A donor in an oblate valley

The masses along x, y and z are 1, 1 and 0.2. In effective atomic units H = ½p_x² + ½p_y² + 2.5p_z² − 1/r. Enclose E, the third level with L_z = m = 2 and odd parity under z → −z, in the 3D continuum.

Bounds are rounded outwards (lower ones down, upper ones up). Gaps and percentages come from the printed numbers.

Lowering every inverse mass to 1 leaves a Coulomb level with n = 6, so E ≥ −1/(2·1·6²) ≥ −0.013889.

To prove E ≥ ε, show that H − ε has at most two negative eigenvalues. For a share t of the kinetic energy, write H − ε = [t(p² + λ²)/2 − 1/r] + W. The bracket is diagonal in the Sturmians, which are Coulomb functions with the common exponent λ and ⟨1/r⟩ = 1. Its entries are tλn − 1, with n = radial nodes + ℓ + 1, so only the first few are negative. W is a sum of squares ‖Xψ‖². Projecting each Xψ on a few Sturmians can only lower it, and leaves a finite matrix (Bazley–Fox).

Take t = 1, λ = 0.14 and ε = −0.009801, so that W = 2p_z² + 0.000001. Drop the last term, which is positive. Let c₁ to c₉ be ψ's coefficients on (nℓ) = 4f, 5f, 6f, 6h, 7f, 7h, 8f, 8h, 8k. The bracket is nonnegative on all others, and on these it gives
  −0.44c₁² − 0.3c₂² − 0.16c₃² − 0.16c₄² − 0.02c₅² − 0.02c₆² + 0.12c₇² + 0.12c₈² + 0.12c₉².
Projected on n ≤ 7, the term in p_z² adds
  0.3724(c₁ + 0.3453c₂ − (3/128)c₃ − (21√5/64)c₄ − 0.04992c₅ − 0.2471c₆ − 0.02365c₇ − 0.09000c₈)²
  + 0.4102(c₂ + (22√2/75)c₃ + 0.03373c₄ − 0.1446c₅ − 0.7157c₆ − 0.06851c₇ − 0.2607c₈)²
  + 0.4107(c₃ + (2√5/55)c₄ + (√30/20)c₅ + (√15/110)c₆ − (√330/110)c₇ − 0.6284c₈)²
  + 0.5018(c₄ + (7√3/138)c₆ − 0.07877c₈ − 0.8196c₉)²
  + 0.2567(c₅ + (√2/11)c₆ + (2√11/11)c₇ + (√13/11)c₈)²
  + 0.1743(c₆ + (√26/13)c₈ + 0.2073c₉)²
  + 0.1400(c₇)²
  + 0.1400(c₈)²
  + 0.1400(c₉)².
The sum has the diagonal −0.0676, 0.155, 0.321, 0.545, 0.277, 0.396, 0.367, 0.511, 0.605. Eliminating c₉ down to c₁ gives the pivots 0.605, 0.507, 0.346, 0.350, 0.208, 0.234, 0.066, −0.214, −0.351. With only two negative pivots, E ≥ −0.009801.

Now every square is projected on n ≤ N + 1 and ℓ ≤ max ℓ + 1. The upper bound is Rayleigh–Ritz's on n ≤ N, with its own λ, and both are checked in interval arithmetic.
N | max ℓ | functions | λ | t | lower | upper | gap/binding | seconds, given λ
6 | 5 | 4 | 0.15 | 0.83 | −0.0095 | −0.0057 | 0.49 | 0.04
8 | 7 | 9 | 0.12 | 0.99997 | −0.00823 | −0.00718 | 0.13 | 0.05
10 | 9 | 16 | 0.12 | 0.99997 | −0.00793 | −0.00760 | 0.042 | 0.06
13 | 12 | 30 | 0.15 | 0.69 | −0.007806 | −0.007772 | 0.0044 | 0.05
17 | 13 | 54 | 0.15 | 0.69 | −0.0077934 | −0.0077903 | 4.0e-4 | 0.06
23 | 15 | 98 | 0.15 | 0.69 | −0.00779217 | −0.00779178 | 5.0e-5 | 0.07
31 | 18 | 168 | 0.12 | 0.99997 | −0.007792032 | −0.007791975 | 7.3e-6 | 0.2
43 | 22 | 310 | 0.15 | 0.69 | −0.0077920113 | −0.0077920098 | 1.9e-7 | 0.3
The binding energy obeys 0.0077920098 ≤ −E ≤ 0.0077920113, and relative gaps use its lower end. The earlier lower bounds fall short of the best upper one by 78% (heaviest mass) and 26% (the worked projection).

At N = 23 and ε = −0.00779217, W = 0.155(p_x² + p_y²) + 2.155p_z² + 0.00002967. Without the term in p_x² + p_y², the bound is −0.0097; without p_z², the bound is −0.0163.

Keeping only the lowest angular momenta, at N = 23 and the same λ, with t searched afresh:
max ℓ | its weight in ψ at N = 43 (uncertified) | lower | upper
3 | 0.7610 | −0.0095 | −0.0059
5 | 0.1799 | −0.00836 | −0.00719
7 | 0.0477 | −0.00794 | −0.00763
9 | 0.0095 | −0.007820 | −0.007755
11 | 0.0016 | −0.0077969 | −0.0077848

The best Ritz function's moments (uncertified) are ⟨1/r⟩ ≈ 0.0156, ⟨x² + y²⟩ ≈ 4600, ⟨z²⟩ ≈ 3130, ⟨p_x² + p_y²⟩ ≈ 0.00922 and ⟨p_z²⟩ ≈ 0.00127.

Other levels, bounded the same way:
sector | level | lower | upper | level − E ≥ | ≤
m = 0, even in z | 1 | −0.269355 | −0.269334 | −0.261563 | −0.261541
m = 0, odd in z | 1 | −0.0427834 | −0.0427823 | −0.0349914 | −0.0349902
m = 1, even in z | 1 | −0.0836546 | −0.0836508 | −0.0758626 | −0.0758587
m = 2, odd in z | 1 | −0.0161219 | −0.0161214 | −0.0083299 | −0.0083293

Varying the mass along z:
mass along z | binding at least | at most
0.06 | 0.0044936 | 0.0044943
0.14 | 0.0067020 | 0.0067027
0.2 | 0.0077920 | 0.0077921
0.28 | 0.0089023 | 0.0089032